O(3) quantum rotors on the square–octagon lattice

Each site of the infinite square–octagon lattice (the 4.8.8 tiling, whose squares are joined by link bonds) has a unit vector n with 3 components, whose squared angular momentum L² has levels l(l + 1). A site has 2 square bonds and 1 link bond.
H = ½ Σ L_i² − Σ_square n_i·n_j − ½ Σ_link n_i·n_j.
Bound the ground-state energy per site, e.

Bounds are rounded outwards (lower ones down, upper ones up). Gaps come from the printed bounds.

Write the coupling as −(5/4)n·γn, where the matrix γ has 0.4 on square bonds and 0.2 on link bonds. Then −1 ≤ γ ≤ 1, and dropping L² gives e ≥ −5/4. Next give each bond the share |γ_ij| of its ends' kinetic energy. Its ground state is rotation invariant, and there it is |γ_ij| times the pendulum L² − (5/2) cos θ, with cos θ = n_i·n_j, which is tridiagonal on the zonal harmonics C_l, since cos θ C_l = ((l + 1)C_(l+1) + l C_(l−1))/(2l + 1). Its off-diagonal entries are negative, so putting any positive numbers in place of the C_l bounds it by the least ratio of a row's value to its C_l. Successive ratios C_l/C_(l−1) = 0.325, 0.15, 0.0941, 1, 1, … give at least −0.8148. The shares add up to ½ per site, so e ≥ −0.408.

Completing a square gives L_i² ≥ div F_i − F_i² for any tangent field F_i. For a matrix B = b(γ), let F_i be the part of (Bn)_i tangent to the sphere, and s = n_i·(Bn)_i. Then L_i² ≥ 2(B_ii − s) + s² − (Bn)_i², and s² − 2s ≥ −1. What is left of H is a quadratic form in unit vectors, which its extreme eigenvalue bounds, so
e ≥ tr b − 1/2 − ½ max(b² + (5/2)γ),
with the trace taken per site and the maximum over −1 ≤ γ ≤ 1. Closed walks, with steps u = 0.4 and v = 0.2, give tr γ² = 2u² + v² = 0.36, tr γ⁴ = 8u⁴ + 8u²v² + v⁴ = 0.2576 and tr γ⁶ = 32u⁶ + 60u⁴v² + 18u²v⁴ + v⁶ = 0.197184, while tr γ = tr γ³ = tr γ⁵ = 0.
b = 1.481 − 0.844γ has tr b = 1.481 and b² + (5/2)γ = 2.193361 + 0.000072γ + 0.712336γ² ≤ 2.9058, so e ≥ −0.472.
b = 1.616 − 0.881γ − 0.303γ² has tr b = 1.50692 and b² + (5/2)γ = 2.611456 − 0.347392γ − 0.203135γ² + 0.533886γ³ + 0.091809γ⁴ ≤ 2.6869, so e ≥ −0.337.
b = 1.618 − 0.772γ − 0.315γ² − 0.187γ³ has tr b = 1.5046 and b² + (5/2)γ = 2.617924 + 0.001808γ − 0.423356γ² − 0.118772γ³ + 0.387953γ⁴ + 0.11781γ⁵ + 0.034969γ⁶ ≤ 2.6184, so e ≥ −0.305.
The spherical model's b = √(2.5 − (5/2)γ) has tr b ≥ 1.4773 by Gauss quadrature, so e ≥ −0.273, which is the spin-wave energy less 1/2.

From above, independent rotors with |ψ|² = exp(κ cos θ) have ⟨cos θ⟩ = m(κ) = coth κ − 1/κ and energy ¼κm − (5/4)m². At κ = 2.1, m = 0.5543 and e ≤ −0.093. Let h = (5/2)γn. The Jastrow state |ψ|² = exp(½β Σ n·h) has, by parts, the energy (¼β − ½)⟨n·h⟩. Take β = 0.79. Given the neighbours, n·h has the mean |h|m(β|h|). As m(x)/x falls, |h| ≤ 5/2, and ⟨h²⟩ ≥ 9/4 by Griffiths' inequality, ⟨n·h⟩ ≥ 0.9m(1.975) ≥ 0.4796, and e ≤ −0.145. Let |ψ|² be the distribution of the directions of Gaussian vectors, each component with covariance R = (5/2 + 0.2 − (5/2)γ)^(−1/2). Their correlation ρ ≥ 0.2844 and 0.1516 across bonds gives ⟨n_i·n_j⟩ = (8/(3π))ρ ₂F₁(½, ½; 5/2; ρ²) ≥ 0.2434 and 0.1289. The kinetic energy is ⅛ of the Fisher information under rotations, which forgetting the lengths can't raise. So it is at most ¾(R_ii (R⁻¹)_ii − 1) ≤ 0.1375, and e ≤ 0.1375 − 0.2434 − 1/4 × 0.1289 ≤ −0.138.

The table collects the lower bounds, by the degree of b. Gaps to −0.145 are relative to the best trial state's |e|, 0.145.
method | e ≥ | gap | seconds
single bonds | −0.408 | 181% | –
degree 1 | −0.472 | 226% | 0.004
degree 2 | −0.337 | 132% | 0.009
degree 3 | −0.305 | 110% | 0.008
degree 5 | −0.289 | 99% | 0.01
degree 8 | −0.277 | 91% | 0.05
square root | −0.273 | 88% | 0.08
So −0.273 ≤ e ≤ −0.145. Second-order perturbation theory gives −(1 + 1/2 × 1/4)/6 ≈ −0.188, which isn't excluded. Spin waves give −5/4 + 1.477 ≈ 0.23, above a trial state.

With the coupling scaled, and the better lower bound's gap relative to the size of the upper bound:
factor | e ≥ (bonds) | e ≥ (square root) | e ≤ | state | gap
1/8 | −0.00810 | −0.00441 | −0.00291 | Jastrow | 52%
1/4 | −0.0319 | −0.0177 | −0.0114 | Jastrow | 55%
1/2 | −0.1201 | −0.0711 | −0.0429 | Jastrow | 66%
2 | −1.184 | −0.911 | −0.660 | product | 38%
4 | −3.03 | −2.55 | −2.22 | product | 15%
16 | −15.80 | −14.60 | −14.05 | product | 3.9%